Replacing the long-range repulsion in a C₁₂H₁₀ hydrocarbon with two squares by a short-range lower bound

The molecule is C₁₂H₁₀, with the SMILES C=CC(=C)C(=C)C1=C2C=CC2=C1. Its 12 carbons, numbered in that order, have one π orbital each, and the 13 bonds are 1–2–3–4, 5–6, 7–8–9–10–11–12, 3–5, 5–7, 7–12 and 8–11. The Hamiltonian is H = −Σ tᵢⱼhᵢⱼ + U Σ nᵢ↑nᵢ↓ + Σ Vᵢⱼ(nᵢ − 1)(nⱼ − 1), where hᵢⱼ = Σσ (c†ᵢσ cⱼσ + h.c.) hops along a bond. The hopping tᵢⱼ is 2.6 eV on 1–2, 3–4 and 5–6, 2.2 eV on 2–3, 3–5 and 5–7, and 2.4 eV on the other bonds, with U = 8 eV. The geometry is idealized as flat, with bonds of 1.4 Å, regular rings, radial bonds from the rings and 120° angles in the chains; 1–2–3–5, 2–3–5–7 and 3–5–7–8 are trans. The last sum has each pair of atoms once. At r Å apart, Vᵢⱼ is the screened form U/(2√(1 + 0.6117r²)) rounded to 0.01 eV, which at the shortest distances gives 2.70 eV at 1.40 Å, 2.17 eV at 1.98 Å and 1.87 eV at 2.42 Å.

E₀ is the lowest energy of this finite Pariser–Parr–Pople model with 12 π electrons. How much of the repulsion can a short-range model keep, while staying below it as an operator?

Bounds are rounded outwards (lower ones down, upper ones up), and the uniform repulsion W is rounded down. Errors come from the printed numbers.

Up to one-body terms the repulsion is ½Σᵢⱼ Vᵢⱼnᵢnⱼ, with Vᵢᵢ = U. Some of its rows are:
atom 1: 8.00, 2.70, 1.87, 1.66, 1.31, 1.16, 1.02, 0.81, 0.66, 0.64, 0.76, 0.92
atom 2: 2.70, 8.00, 2.70, 1.87, 1.87, 1.66, 1.31, 0.99, 0.79, 0.74, 0.89, 1.09
atom 3: 1.87, 2.70, 8.00, 2.70, 2.70, 1.87, 1.87, 1.28, 0.96, 0.90, 1.15, 1.53
atom 4: 1.66, 1.87, 2.70, 8.00, 1.87, 1.31, 1.66, 1.17, 0.90, 0.90, 1.18, 1.67
atom 5: 1.31, 1.87, 2.70, 1.87, 8.00, 2.70, 2.70, 1.77, 1.24, 1.10, 1.42, 1.77
atom 6: 1.16, 1.66, 1.87, 1.31, 2.70, 8.00, 1.87, 1.53, 1.18, 0.98, 1.15, 1.28

Put xᵢ = nᵢ − 1, so that Σxᵢ = 0; all eigenvalues below are on such neutral vectors. If V − W is positive semidefinite on them, dropping ½x·(V − W)x can only lower the energy. This is Onsager's argument, and it leaves the repulsion W and a one-body potential. The simpler model's ground state, tried in the full H, also gives an upper bound. A uniform on-site W can be as large as V's least eigenvalue, 4.561 eV, whose charge pattern is (0.04, −0.12, 0.27, −0.07, −0.41, 0.14, 0.49, −0.43, 0.23, −0.19, 0.34, −0.29). With W = 4.56 eV, the dropped term's mean in H's numerical ground state is spread over V's eigenvectors as follows.

eigenvalue v | ⟨x²⟩ along it | ½(v − 4.56)⟨x²⟩
4.561 | 0.5586 | 0.0003
4.683 | 0.5348 | 0.033
4.923 | 0.4755 | 0.086
5.167 | 0.4352 | 0.132
5.299 | 0.4634 | 0.171
5.575 | 0.4683 | 0.238
5.935 | 0.2239 | 0.154
6.499 | 0.1652 | 0.160
7.256 | 0.1999 | 0.269
8.157 | 0.1287 | 0.231
12.003 | 0.0327 | 0.122

A small semidefinite program then chooses, for each of three ranges, a W that is positive semidefinite on neutral vectors and makes that mean nearly least, and V − W ⪰ 0 is checked exactly after rounding. The longest-ranged W is not shown. The table has each entry where some W isn't 0.

atom or pair | V | W on-site | W up to one bond
1 | 8.00 | 5.81 | 6.48
2 | 8.00 | 4.20 | 5.90
3 | 8.00 | 4.52 | 5.32
4 | 8.00 | 5.24 | 5.44
5 | 8.00 | 4.07 | 4.95
6 | 8.00 | 6.00 | 5.54
7 | 8.00 | 4.59 | 5.46
8 | 8.00 | 4.22 | 5.14
9 | 8.00 | 5.03 | 6.19
10 | 8.00 | 4.81 | 6.18
11 | 8.00 | 4.31 | 4.99
12 | 8.00 | 4.93 | 5.84
1–2 | 2.70 | 0 | 1.00
2–3 | 2.70 | 0 | 0.48
3–4 | 2.70 | 0 | 0.31
3–5 | 2.70 | 0 | 0.39
5–6 | 2.70 | 0 | 0.11
5–7 | 2.70 | 0 | 0.36
7–8 | 2.70 | 0 | 0.37
7–12 | 2.70 | 0 | 0.68
8–9 | 2.70 | 0 | 0.53
8–11 | 2.70 | 0 | −0.16
9–10 | 2.70 | 0 | 1.03
10–11 | 2.70 | 0 | 0.45
11–12 | 2.70 | 0 | 0.50

Each interacting model's energy is certified by Barta's inequality in Lieb's cone of spin-reflection-positive states, in about 13 s. The best determinant found, which breaks spin symmetry with |n↑ − n↓| up to 0.60, gives −20.843 eV, which is 2.537 eV above the last row's upper bound. Errors are measured from that bound, as shares of this correlation energy.

W | largest eigenvalue of V − W | dropped term's mean in H's state | Σ⟨nᵢ↑nᵢ↓⟩ in the simpler model | E₀ ≥ | E₀ ≤ | lower bound's error
none (Hartree) | 12.00 | 10.002 | 3.00 | −36.557 | −20.106 | 519%
uniform on-site | 7.44 | 1.596 | 2.03 | −25.106 | −23.238 | 68%
on-site | 7.30 | 1.204 | 1.98 | −24.678 | −23.275 | 51%
up to one bond | 5.39 | 0.518 | 1.90 | −23.921 | −23.356 | 21%
up to two bonds | 3.88 | 0.242 | 1.87 | −23.629 | −23.375 | 9.8%
all of V | 0.00 | 0.000 | 1.84 | −23.381 | −23.380 | –

Cutting V off in the fluctuations x, while keeping the one-body potential, isn't safe. Taking U alone or U and the bonds' Vᵢⱼ as W leaves least eigenvalues of −3.44 and −3.98 eV in V − W, and gives energies of about −19.245 and −23.277 eV, both above E₀.